Quantum bond vibrations in a C₁₆H₁₄ skeleton with two seven-membered rings

In a Su–Schrieffer–Heeger model without Coulomb terms, 16 π electrons in all, each of spin ½, move on 16 carbon atoms, bonded along 1–2–3–4–5–6–7–8–9–10–11–12–13–14–3, 6–12, 13–15–16. The one-electron matrix h has −t on each of the 17 bonds, and each t is the coordinate of its own untruncated oscillator, with the potential (t − 1)²/κ and the quantum ω. In units of an unstrained bond's hopping, κ = 1 and ω = 0.1. Enclose the ground energy E, counted from the free oscillators' zero-point energy.

Bounds are rounded outwards (lower ones down, upper ones up), and both terms of a bond's energy are rounded so as to lower it. The tables' gaps come from the printed numbers.

At t = 1, det(x + h) = x(x¹⁵ − 17x¹³ + 114x¹¹ − 387x⁹ − 4x⁸ + 710x⁷ + 28x⁶ − 697x⁵ − 64x⁴ + 338x³ + 56x² − 63x − 16). The occupied Hückel levels are −2.366, −1.917, −1.694, −1.477, −1.187, −0.898, −0.756, 0, which before rounding give −20.589. A Lewis structure that doubles 1–2, 3–14, 4–5, 6–7, 8–9, 10–11, 12–13, 15–16, at t = 2, gives E ≤ −8·3 = −24.

At any geometry the electrons' energy is at least −tr|X|, with X = h − μ, and tr|X| ≤ tr(A + XA⁻¹X)/2 for every matrix A > 0. That is quadratic in the t's, so H lies above a set of softened harmonic oscillators. For μ = 0 and a diagonal A, each atom adds −A/2. A bond gains −ct², with c the mean of 1/A on its two atoms, and its ground energy is −c/(1 − κc) + (ω/2)(√(1 − κc) − 1).
A = 2.5, as in McClelland's bound, gives E ≥ −16·1.25 − 17(0.6667 + 0.0113) = −31.526. Better, take A = 1.9 on the two atoms with one bond, 2.4 on the ten atoms with two bonds and 2.8 on the four atoms with three bonds:
two bonds of type 1–2: c = 215/456, 1 − κc = 241/456, energy −0.8922 − 0.0137
five bonds of type 2–2: c = 5/12, 1 − κc = 7/12, energy −0.7143 − 0.0119
eight bonds of type 2–3: c = 65/168, 1 − κc = 103/168, energy −0.6311 − 0.0109
two bonds of type 3–3: c = 5/14, 1 − κc = 9/14, energy −0.5556 − 0.01
So E ≥ −(2·1.9 + 10·2.4 + 4·2.8)/2 − 2·0.9059 − 5·0.7262 − 8·0.642 − 2·0.5656 = −31.21.

From above, relaxing the bonds to t = 1 + κp, with p the bond order, moves the levels to −3.66, −3.03, −2.69, −2.39, −1.97, −1.67, −1.46, −0.18, at an elastic cost of 6.912. From the unrounded levels, that determinant gives E ≤ −27.206, and mixing in states with one phonon and one electron–hole pair gives E ≤ −27.277 (20 ms). The unrounded levels' HOMO–LUMO gap goes from 0.306 to 0.851. The tables give upper minus lower bound relative to the upper bound's gain over Hückel, here 6.688. The choice A = |X|, with μ at the Fermi level, makes the inequality exact at one geometry. At the relaxed one its diagonal is 1.80, 2.27, 2.36, 2.11, 2.10, 2.37, 2.00, 2.13, 2.07, 2.11, 2.08, 2.29, 2.32, 2.02, 2.27, 1.79. The first two rows are worked above, and the last bound is a separate certificate with a full matrix A.
A | E ≥ | gap
a number | −31.526 | 64%
by number of bonds | −31.21 | 59%
|X| with every t ≈ 1.60 | no bound: the oscillators are unstable | undefined
|X| at the relaxed geometry | no bound: the oscillators are unstable | undefined
optimized (60 ms) | −27.673 | 5.9%

The optimized A leaves frequencies of 0.11 to 0.79 times ω. Against the determinant it loses 0.467, 15% of that in the potential's minimum and 85% in zero-point energy, while the phonon admixture gains 0.071. Uncertified:
bonds | Hückel p | relaxed t | mean t in the lower bound
1–2 | 0.87 | 1.93 | 1.91
2–3 | 0.45 | 1.35 | 1.37
3–4 | 0.53 | 1.36 | 1.51
3–14 | 0.58 | 1.78 | 1.60
4–5 | 0.72 | 1.87 | 1.72
5–6 | 0.51 | 1.34 | 1.49
6–7 | 0.55 | 1.75 | 1.57
6–12 | 0.51 | 1.43 | 1.45
7–8 | 0.67 | 1.46 | 1.64
8–9 | 0.62 | 1.81 | 1.61
9–10 | 0.63 | 1.42 | 1.60
10–11 | 0.66 | 1.84 | 1.65
11–12 | 0.57 | 1.39 | 1.56
12–13 | 0.46 | 1.69 | 1.49
13–14 | 0.62 | 1.44 | 1.61
13–15 | 0.46 | 1.36 | 1.37
15–16 | 0.87 | 1.92 | 1.91

one change | range of relaxed t | E ≥, relaxed A | E ≥, optimized A | E ≤ | gap
ω = 0.03 | as above | unstable | −27.391 | −27.228 | 2.5%
ω = 0.3 | as above | unstable | −28.394 | −27.399 | 15%
ω = 0.5 | as above | unstable | −29.022 | −27.501 | 22%
ω = 1 | as above | unstable | −30.405 | −27.704 | 38%
κ = 0.1 | 1.04 to 1.09 | −21.304 | −21.302 | −21.251 | 7.7%
κ = 0.2 | 1.09 to 1.18 | −22.018 | −22.011 | −21.914 | 7.3%
κ = 0.3 | 1.13 to 1.27 | −22.734 | −22.718 | −22.577 | 7.1%
κ = 1.2 | 1.38 to 2.13 | unstable | −29.114 | −28.676 | 5.4%
κ = 1.5 | 1.44 to 2.43 | unstable | −31.305 | −30.816 | 4.8%